A lower bound on the ¹P° energy of Rb²⁹⁺, starting from three moments of the distance between electrons

In Rb²⁹⁺, N = 8 electrons move around a fixed nucleus of charge Z = 37. In atomic units their nonrelativistic Hamiltonian is H = Σ h_i + Σ 1/r_ij, with h = −½∇² − Z/r and the second sum over the 28 pairs. We bound E, the lowest energy with total spin S = 0, orbital angular momentum L = 1 and odd parity, in the continuum and not just in a basis set. H conserves those and the z components of S and L, so we fix them all. States and levels of H always mean those of this sector. Working is shown rounded, but the final bounds have been verified in interval arithmetic from the exact integrals. Bounds on E are rounded outwards, and the windows between them come from the printed numbers. Some other working uses unrounded values, so its last digits may not match, and a number printed as zero may only be small.

Shells and pairs
The levels of h are −Z²/2n², which is −684.5 for the K shell (1s) and −171.125 for the L shell (2s and 2p). Call everything orthogonal to them external, or X. There h ≥ −Z²/18 = −76.1. The lowest occupation of the shells is K²L⁶, with a one-electron energy of −(7/4)Z² = −2395.75. Its only ¹P° term comes from the configuration 1s² 2s 2p⁵.

The mean of any function of r₁₂ in a pair state is a combination of the direct and exchange radial integrals F^k and G^k of its k-th Legendre component. For Z = 1 these are:
integral | r₁₂ | 1/r₁₂ | 1/r₁₂²
F⁰(1s,1s) | 35/16 | 5/8 | 2/3
F⁰(1s,2s) | 1007/162 | 17/81 | 0.09007
G⁰(1s,2s) | −896/19683 | 16/729 | 512/10935
F⁰(1s,2p) | 2549/486 | 59/243 | 0.08833
G¹(1s,2p) | −896/2187 | 112/2187 | 256/3645
F⁰(2s,2s) | 2167/256 | 77/512 | 4/105
F⁰(2s,2p) | 2001/256 | 83/512 | 17/420
G¹(2s,2p) | −837/256 | 45/512 | 3/56
F⁰(2p,2p) | 1815/256 | 93/512 | 11/210
F²(2p,2p) | −165/256 | 45/512 | 2/21

They scale as 1/Z, Z and Z². Here are the pair states at Z = 37, with the mean number of pairs that the ¹P° term has in each.
pair | number | integrals | ⟨r₁₂⟩ | ⟨1/r₁₂⟩ | ⟨1/r₁₂²⟩
1s² ¹S | 1 | F⁰ | 0.05912 | 23.12 | 912.7
1s2s ¹S | 1/2 | F⁰ + G⁰ | 0.1668 | 8.578 | 187.4
1s2s ³S | 3/2 | F⁰ − G⁰ | 0.1692 | 6.953 | 59.20
1s2p ¹P° | 5/2 | F⁰ + (1/3)G¹ | 0.1381 | 9.615 | 153.0
1s2p ³P° | 15/2 | F⁰ − (1/3)G¹ | 0.1454 | 8.352 | 88.87
2s² ¹S | 0 | F⁰ | 0.2288 | 5.564 | 52.15
2s2p ¹P° | 2 | F⁰ + (1/3)G¹ | 0.1818 | 7.082 | 79.86
2s2p ³P° | 3 | F⁰ − (1/3)G¹ | 0.2407 | 4.914 | 30.97
2p² ¹S | 2/3 | F⁰ + (2/5)F² | 0.1846 | 8.021 | 123.9
2p² ³P | 6 | F⁰ − (1/5)F² | 0.1951 | 6.070 | 45.63
2p² ¹D | 10/3 | F⁰ + (1/25)F² | 0.1909 | 6.851 | 76.92
The pairs 2s² ¹S and 2p² ¹S have the same symmetry. The element between them, −G¹(2s,2p)/√3, is 0.05102 for r₁₂ and −1.878 for 1/r₁₂.

The upper bound
Summed over the pairs, the repulsion is 23.12 + (1/2)·8.578 + (3/2)·6.953 + (5/2)·9.615 + (15/2)·8.352 + 2·7.082 + 3·4.914 + (2/3)·8.021 + 6·6.070 + (10/3)·6.851 = 218.0, so the hydrogenic state has the energy −2177.7. With Z − q in place of Z in its orbitals, it has −(7/4)(Z² − q²) + 5.893(Z − q). That is least at q = 1.68, and gives E ≤ −2182.6. Hydrogenic orbitals with the separate charges 36.6 for 1s, 34.9 for 2s and 33.7 for 2p, made orthogonal in order of n, give E ≤ −2185.7.

A first lower bound
Bazley's inequality says that 1/r₁₂ ≥ Π(Π r₁₂ Π)⁻¹Π for any projector Π on pair states. For each pair we may choose Π according to where the other electrons are, since that commutes with everything that acts on the pair. Take Π to project on the KK, KL or LL pair states, whichever makes the number of K electrons 2. The resulting Hamiltonian conserves the occupation of the shells. With two K electrons, each pair within the K and L shells keeps a repulsion of 1/⟨r₁₂⟩. The exception is 2s² ¹S with 2p² ¹S, whose 2 × 2 matrix has to be inverted. That gives them 4.658 and 5.771, with −1.287 between them. All other pairs keep nothing.

In K²L⁶ the repulsion kept is 16.91 + (1/2)·5.996 + (3/2)·5.909 + (5/2)·7.243 + (15/2)·6.876 + 2·5.501 + 3·4.154 + (2/3)·5.771 + 6·5.126 + (10/3)·5.238 = 174.0, which gives an energy of −2221.8. In K²L⁵X, the K and L electrons must have spin 1/2. Of such terms, 1s² 2s² 2p³ ²D° keeps the least repulsion, 16.91 + 5.996 + 3·5.909 + (3/2)·7.243 + (9/2)·6.876 + 4.658 + (3/2)·5.501 + (9/2)·4.154 + (3/2)·5.126 + (3/2)·5.238 = 129.6. In the same way, each other occupation that occurs in the sector has a floor under its energy.
occupation | one-electron energy ≥ | lowest term | repulsion kept | floor
K²L⁵X | −2300.7 | 1s² 2s² 2p³ ²D° | 129.6 | −2171.1
K²L⁴X² | −2205.6 | 1s² 2s² 2p² with 1s² 2p⁴ ³P | 96.2 | −2109.4
KL⁷ | −1882.4 | – | 0 | −1882.4
KL⁶X | −1787.3 | – | 0 | −1787.3
KL⁵X² | −1692.2 | – | 0 | −1692.2
L⁷X | −1273.9 | – | 0 | −1273.9
L⁶X² | −1178.9 | – | 0 | −1178.9
Of the remaining occupations that symmetry doesn't rule out, K²L³X³ has the lowest floor, −2042.5.
Every floor is higher, so E ≥ −2221.8.

Spending the spare energy
The other occupations have energy to spare, and we can trade it for more repulsion in the lowest one. Write V = 1/r₁₂, W = Π(Π r₁₂ Π)⁻¹Π and Q = 1 − Π. Bazley's inequality loses Δ = ΠVΠ − W. For any operator Y, expanding (1 − r₁₂Y)†V(1 − r₁₂Y) ≥ 0 gives V ≥ Y + Y† − Y†r₁₂Y. With Y = (1 − τ)W + τVΠ, that is V ≥ ΠVΠ − (1 − τ)²Δ + τ(QVΠ + ΠVQ). The last term takes the pair out of Π, and we remove it by completing a square with any κ > 0:
V ≥ ΠVΠ − (1 − τ)²Δ − τ²σ²/κ − κQ, where σ² = ΠV²Π − (ΠVΠ)².
The best τ is Δκ/(Δκ + σ²), which recovers τΔ. In return, a pair that is outside Π now attracts with strength κ. We use this only where the other electrons' shells are those of K²L⁶ less a pair in Π, with its own κ and τ for KK, KL and LL pairs, and keep Bazley's inequality elsewhere.

For example, 1s2p ³P° has Δ = 8.352 − 1/0.1454 = 1.48 and σ² = 88.87 − 8.352² = 19.1. For small κ a class of pairs recovers about κΔ²/σ². Q can be divided as well. Let a pair with both electrons external pay κ′ in place of κ. If σ′² is the share of σ² that comes from such states, then σ²/κ becomes (σ² − σ′²)/κ + σ′²/κ′. Finding σ′² takes further exact integrals, beyond the three moments. Summed over the pairs:
pairs | Δ | σ² | σ′² | Δ²/σ²
KK | 6.21 | 378 | 262 | 0.10
KL | 19.9 | 368 | 137 | 1.1
LL | 18.0 | 270 | 160 | 1.2

Each other occupation pays for every pair whose removal leaves the same shells as removing a pair from K²L⁶. Its spare energy, the height of its floor above −2221.8, has to cover both that payment and the gain in the bound.
occupation | spare energy | payment
K²L⁵X | 50.7 | 2κ_KL + 5κ_LL
K²L⁴X² | 112.3 | κ′_LL
KL⁷ | 339.4 | 7κ_KK + 21κ_KL
KL⁶X | 434.5 | κ_KK + 6κ_KL
KL⁵X² | 529.5 | κ′_KL
L⁷X | 947.8 | 7κ_KK
L⁶X² | 1043 | κ′_KK

The occupation with the least to spare for each payment is K²L⁵X. A unit of its spare energy buys at first 1.1/2 = 0.54 from KL pairs or 1.2/5 = 0.24 from LL pairs, if κ′ = κ. It pays nothing for KK pairs, so only the other occupations limit κ_KK. We optimize the prices in several forms, to two digits, and note which occupation has the least left over.
form | κ_KK | κ_KL | κ_LL | κ′_KK | κ′_KL | κ′_LL | least left over | gain
all equal | 5.7 | 5.7 | 5.7 | 5.7 | 5.7 | 5.7 | K²L⁵X | 10.2
only KK pairs | 48 | 0 | 0 | 48 | 0 | 0 | KL⁷ | 2.7
only KK and KL pairs | 0 | 15 | 0 | 0 | 15 | 0 | K²L⁵X | 8.9
only KK and LL pairs | 47 | 0 | 8.3 | 47 | 0 | 8.3 | K²L⁵X | 9.1
κ′ = κ in each class | 19 | 9.2 | 4 | 19 | 9.2 | 4 | K²L⁵X | 11.9
all free | 23 | 7.5 | 3.6 | 1000 | 510 | 94 | K²L⁵X | 17.5

The proof
KK pairs: σ²/κ is 116/23 + 262/1000 = 5.29, so take τ = 0.54 ≈ 6.21/(6.21 + 5.29). The loss is 0.46²·6.21 + 0.54²·5.29 = 2.86.
KL pairs: σ²/κ is 231/7.5 + 137/510 = 31.1, so take τ = 0.39 ≈ 19.9/(19.9 + 31.1). The loss is 0.61²·19.9 + 0.39²·31.1 = 12.1.
LL pairs: σ²/κ is 110/3.6 + 160/94 = 32.3, so take τ = 0.36 ≈ 18.0/(18.0 + 32.3). The loss is 0.64²·18.0 + 0.36²·32.3 = 11.5.
So K²L⁶ keeps a repulsion of 218.0 − 26.5 = 191.5, for an energy of −2204.2. After paying, the lowest other floors are −2171.1 − 2·7.5 − 5·3.6 = −2204.1 for K²L⁵X, −2109.4 − 94 = −2203.4 for K²L⁴X² and −1692.2 − 510 = −2202.2 for KL⁵X².

Result
−2204.3 ≤ E ≤ −2185.7. The window of 18.6 is 8.5% of the hydrogenic state's repulsion, where Bazley's inequality alone left 36.1.